Delsarte–Yudin bounds for 47 pure states on ℂP³ with the Riesz repulsion 1/r⁶

N = 47 pure states of a system with 4 levels act as classical particles. Unit vectors x and y have the distance r = √(1 − |⟨x,y⟩|²). The energy E sums 1/r⁶ over all 1081 pairs, and E₀ is its minimum.

Bounds are rounded outwards (lower ones down, upper ones up). Gaps come from the printed bounds, and shares of the gap are rounded so that they add up.

With t = |⟨x,y⟩|², a pair has f(t) = 1/(1 − t)³. The zonal polynomials of ℂP³ are P₁ = (4t − 1)/3, P₂ = (15t² − 10t + 1)/6, P₃ = (56t³ − 63t² + 18t − 1)/10, P₄ = (210t⁴ − 336t³ + 168t² − 28t + 1)/15, … By the addition theorem, each structure factor S_k = 1 + (2/47) Σ_pairs P_k(t) is a sum of squares. For h = Σ c_k P_k,
E = 1104.5 c₀ − 23.5 h(1) + Σ_pairs (f − h) + 23.5 Σ_(k≥1) c_k S_k,
so E₀ ≥ 1104.5 c₀ − 23.5 h(1) if h ≤ f and c₁, c₂, … ≥ 0.

Where should h touch f? The uniform moments are ⟨t^j⟩ = 1/4, 1/10, 1/20, 1/35, … If S₁ to S_m vanished, a particle's 46 partners would have Σ t^j = 47⟨t^j⟩ − 1 = 43/4, 37/10, 27/20, 12/35, … up to j = m. Rule m, the Gauss or Radau quadrature for these sums, puts w partners at each root t of a polynomial. As f's derivatives are nonnegative, its Hermite interpolant there is an h ≤ f. Each has c_k ≥ 0, and proves E₀ ≥ 23.5 Σ w f. The last column is the rule's own 1 + Σ w P_(m+1)(t), which no real configuration can make negative. All entries are calculated from the unrounded t and w.
m | polynomial | t (w) | f(t) | lower bound | S_(m+1)
1 | 184t − 43 | 0.234 (46) | 2.222 | 2402 | −3.0
2 | t(215t − 74) | 0 (14.77), 0.344 (31.23) | 1.000, 3.545 | 2949 | −0.43
3 | 465t² − 190t + 7 | 0.041 (18.86), 0.368 (27.14) | 1.134, 3.955 | 3024.7 | 2.1
At m = 4, the rule has a root outside (0, 1). Rule 3 has S₅ = 0.91, S₆ = 0.42, S₇ = 1.4, S₈ = 0.95, S₉ = 0.94, and nothing negative up to k = 16, so by duality those degrees add nothing.

For an explicit h of degree 3, round the nodes to 0.05, 0.05, 0.35, 0.35 (doubled where h is tangent). Calculated unrounded and shown to 4 decimals, f's divided differences are
order 0: 1.1664, 1.1664, 3.6413, 3.6413
order 1: 3.6832, 8.2499, 16.8061
order 2: 15.2224, 28.5207
order 3: 44.3277
h = 1.1664 + 3.6832(t − 0.05) + 15.2224(t − 0.05)² + 44.3277(t − 0.05)²(t − 0.35)
= 0.9815 + 3.8233t − 4.7251t² + 44.3277t³
= 3.6812 + 14.7531 P₁ + 18.0574 P₂ + 7.9157 P₃.
Here f − h = (t − 0.05)²(t − 0.35)² f⁽⁴⁾(ξ)/24 ≥ 0, h(1) = 44.407 and E₀ ≥ 3022.

The best of 1000 numerical descents has, numerically, 28 kinds of site, with t from 2×10⁻⁶ to 0.515. Its verified energy gives 3024.7 ≤ E₀ ≤ 3066.3. Relative to the upper bound, the gap is 22% at degree 1, 3.8% at 2 and 1.4% at 3.

Of the remaining gap of 41.6, Σ (f − h) supplies 56.1% (all shares are uncertified, and from unrounded values). Here the trial's pairs are assigned to the relaxed optimum's nearest shell in t:
r | partners, relaxed | partners, trial | share of gap
0.795 | 27.1 | 26.94 | 42.8%
0.979 | 18.9 | 19.06 | 13.3%
The S_k supply 43.9%. Forbidding P_k at degree 3 adds the last column to the relative gap. A 0 means zero within the solvers' tolerance.
k | c_k | relaxed S_k | trial S_k | share of gap | loss
1 | 15.2 | 0 | 0.00031 | 0.3% | 57%
2 | 19.0 | 0 | 0.0061 | 6.6% | 20%
3 | 8.43 | 0 | 0.078 | 37.0% | 2.5%

No slack term can exceed the gap, so a ground state has every r ≥ 0.5 (by interval bounds on the last f − h; the trial's least is 0.696) and S₁ ≤ 41.6/(23.5c₁) ≤ 0.12.